Heat-bath dynamics of sequences of 4 letters with forbidden neighbours

Each site of an infinite chain holds one of a, b, c, d. There may be no string cb, cc, da, dc or dd. All allowed configurations have equal weight. At rate 1 each site is redrawn given all the others. Bound the generator's gap Δ in equilibrium.

All bounds are rounded outwards (lower ones down, upper ones up). The percentage width comes from the printed bounds.

Minus the generator is H = Σhᵢ, with projectors hᵢ = 1 − (conditional average over site i). In each context, with a dot for that site, the odds of a:b:c:d are
1:1:1:0 in a·a a·d b·a b·d
1:1:0:1 in a·b b·b
1:1:0:0 in a·c b·c
1:0:0:1 in c·b
Elsewhere its value is forced.
The moves connect all fillings of 2 or more sites, so only constants are invariant.

Path coupling gives Δ ≥ κ if a one-site difference between two copies always heals faster, by κ, than it spreads. The same update rule extends to forbidden configurations, so the copies may pass through those. The difference heals at rate 1, and spreads at the total variation by which it shifts a neighbour's law. When the site beyond is a, b, c, d, that is:
difference | left | right | worst total
a/b | 1/3, 1/3, 1/2, 0 | 0, 0, 0, 0 | 1/2
a/c | 1/3, 1/3, 0, 0 | 2/3, 1/3, 1/2, 2/3 | 1
a/d | 0, 0, 0, 0 | 2/3, 2/3, 1/2, 2/3 | 2/3
b/c | 1/3, 1/3, 1/2, 0 | 2/3, 1/3, 1/2, 2/3 | 7/6
b/d | 1/3, 1/3, 1/2, 0 | 2/3, 2/3, 1/2, 2/3 | 7/6
c/d | 1/3, 1/3, 0, 0 | 1, 1, 1, 1 | 4/3
So κ = 1 − 4/3 = −1/3, which fails.

On 2 free sites (in parentheses) between fixed ones, the slowest blocks of H are
a(aa,ab,ac,ba,bb,bc,ca,db)a (and 3 more with this spectrum): [[8,−2,−2,−2,0,0,−2,0], [−2,8,−2,0,−2,0,0,−2], [−2,−2,7,0,0,−3,0,0], [−2,0,0,8,−2,−2,−2,0], [0,−2,0,−2,8,−2,0,−2], [0,0,−3,−2,−2,7,0,0], [−2,0,0,−2,0,0,4,0], [0,−2,0,0,−2,0,0,4]]/6, characteristic polynomial x(3x − 2)(x − 1)(3x − 4)(x − 2)²(3x² − 6x + 2), eigenvalues 0, (3 − √3)/3, 2/3, 1, 4/3, …
a(aa,ab,ad,ba,bb,bd,ca,cd,db)b (and 1 more with this spectrum): [[8,−2,−2,−2,0,0,−2,0,0], [−2,8,−2,0,−2,0,0,0,−2], [−2,−2,8,0,0,−2,0,−2,0], [−2,0,0,8,−2,−2,−2,0,0], [0,−2,0,−2,8,−2,0,0,−2], [0,0,−2,−2,−2,8,0,−2,0], [−2,0,0,−2,0,0,7,−3,0], [0,0,−2,0,0,−2,−3,7,0], [0,−2,0,0,−2,0,0,0,4]]/6, characteristic polynomial x(x − 1)³(x − 2)³(3x² − 6x + 2), eigenvalues 0, (3 − √3)/3, 1 (×3), (3 + √3)/3, 2 (×3)

A short certificate, checked exactly, is M = 0.45{h₁,h₂} + 0.55{h₂,h₃} + {h₁,h₃} + ΣᵢΣ_P aᵢ(P) Pᵢ ≥ 0, where h = ΣP, with one projector P for each context:
context | a₁, a₂, a₃ | 1 − Σa
a·a | 0.24, 0.33, 0.27 | 0.16
a·b | 0.2, 0.35, 0.29 | 0.16
a·c | −0.3, 0.8, 0.34 | 0.16
a·d | 0.08, 0.5, 0.26 | 0.16
b·a | 0.24, 0.39, 0.21 | 0.16
b·b | 0.18, 0.48, 0.18 | 0.16
b·c | −0.3, 0.4, 0.74 | 0.16
b·d | 0.1, 0.5, 0.24 | 0.16
c·b | 0.2, 0.95, −0.31 | 0.16
The anticommutators have total weight 1 at each distance up to 2, as in H², and farther terms commute and have products ≥ 0. So the translates of M add up to at most H² − 0.16H, and Δ ≥ 0.16.

The transfer matrix on a, b, c, d is [[1,1,1,1], [1,1,1,1], [1,0,0,1], [0,1,0,0]]. From x(x³ − 2x² − 2x − 1) = 0 its top eigenvalue is 2.831, with left vector (1, 1.092, 0.7390, 1) and right (1, 1, 0.4780, 0.3532). Unrounded, these give P(aa) = 0.126, P(ab) = 0.126, P(ac) = 0.060, P(ad) = 0.045, P(ba) = 0.138, P(bb) = 0.138, P(bc) = 0.066, P(bd) = 0.049, P(ca) = 0.093, P(cd) = 0.033, P(db) = 0.126.

Upper bounds. A test function Σₓe^(ikx)uₓ gives Δ ≤ f/S, its Dirichlet form over its variance, per site. Below, [w] is 1 where the string w occurs and 0 elsewhere. For u = [b] − [d] at k = π, f sums probability × rate × |change|² over one direction of each move that contributes: (c→b) 0.126 × 1/3 × 1; a(b→a)a 0.0446 × 1/3 × 1; a(b→a)b 0.0446 × 1/3 × 1; a(b→a)c 0.0213 × 1/2 × 1; a(b→a)d 0.0157 × 1/3 × 1; a(d→a) 0.0446 × 1/3 × 1; a(d→b) 0.0446 × 1/3 × 4; b(b→a)a 0.0487 × 1/3 × 1; b(b→a)b 0.0487 × 1/3 × 1; b(b→a)c 0.0233 × 1/2 × 1; b(b→a)d 0.0172 × 1/3 × 1; b(d→a) 0.0487 × 1/3 × 1; b(d→b) 0.0487 × 1/3 × 4; c(d→a) 0.0329 × 1/2 × 1. S is the Fourier sum of the covariances at all distances, and both come from unrounded values. The best few distinct bounds from each length of string, with k the best multiple of π/2 or π/3 for each u:
u | mean | covariance at distance 0, 1, … | k | S | f | Δ ≤
[d] | 0.126 | 0.110, −0.0159, −0.000183 | π | 0.1398 | 0.07865 | 0.563
[a] − [c] | 0.231 | 0.430, −0.0808, 0.0205 | π | 0.637 | 0.353 | 0.555
[b] − [d] | 0.264 | 0.447, −0.107, −0.00408 | π | 0.637 | 0.309 | 0.486
[c] − [d] | 0 | 0.252, −0.0329, −0.00145 | π | 0.311 | 0.163 | 0.525
[ca] | 0.0933 | 0.0846, −0.00870, 0.00294 | π | 0.10877 | 0.078649 | 0.724
[db] | 0.126 | 0.110, −0.0159, −0.000183 | π | 0.1398 | 0.07865 | 0.563
Optimizing u on 2, 3, 4, 5 sites (7, 20, 57, 161 parameters, 0.2 s) gives Δ ≤ 0.3602, 0.35125, 0.35106, 0.35105 at k = 37π/48, 19π/24, 19π/24, 19π/24.

Lower bounds. Let εₘ be the least nonzero level of m consecutive terms with the worst fixed boundary. Terms more than 1 apart commute, so their products are ≥ 0, and ‖h‖ ≤ 1. Squaring the block and adding its translates, as Knabe did, then gives Δ ≥ (mεₘ − 1)/(m − 1). Gosset and Mozgunov's weights j(m + 1 − j) on the terms give (35/32)(ε₅ − 1/7) at m = 5. More flexibly, a semidefinite program makes Σᵢⱼhᵢhⱼ/(m − |i − j|) − γΣhᵢ/m + Y⊗1 − 1⊗Y ≥ 0 on the block, where Y acts on the excited states of m − 1 terms, within each class of strings that they connect. Over all translates Y cancels and only distant products are missing, so H² ≥ γH and Δ ≥ γ.
m | largest matrix | εₘ ≥ | that boundary | Knabe | Gosset–Mozgunov | unknowns in Y | γ | seconds
2 | 9 | 0.4226 | a…a | none | none | 21 | 0.225 | 0.07
3 | 25 | 0.3702 | a…b | 0.0553 | 0.0975 | 245 | 0.3451 | 0.2
4 | 71 | 0.3614 | a…a | 0.148 | 0.192 | 2195 | 0.35061 | 4
5 | 201 | 0.3574 | a…a | 0.196 | 0.234 | – | not run | 0.2

What mattered at m = 3. Each version of that inequality is limited by a worst block state (uncertified), whose products at distance 0, 1, … add up to about the best γ, in units of its energy. With Y = 0 it has 27, 51, 22% of its energy on successive terms (averaged over degenerate states), whereas Y forces equal shares.
version | % of its energy in the leading contexts | products by distance | γ
Y = 0 | a·b: 33, b·b: 29, a·a: 11, b·a: 11, the rest: 16 | 1.0000, −0.9473, 0.0157 | 0.0684
no products beyond distance 1 | a·b: 24, a·a: 20, b·a: 20, b·b: 20, the rest: 16 | 1.000, −0.740 | 0.259
full | a·b: 25, b·b: 23, b·a: 16, a·a: 16, the rest: 20 | 1.000, −0.680, 0.026 | 0.3451

So 0.35061 ≤ Δ ≤ 0.35105, a width of 0.13% of the upper bound.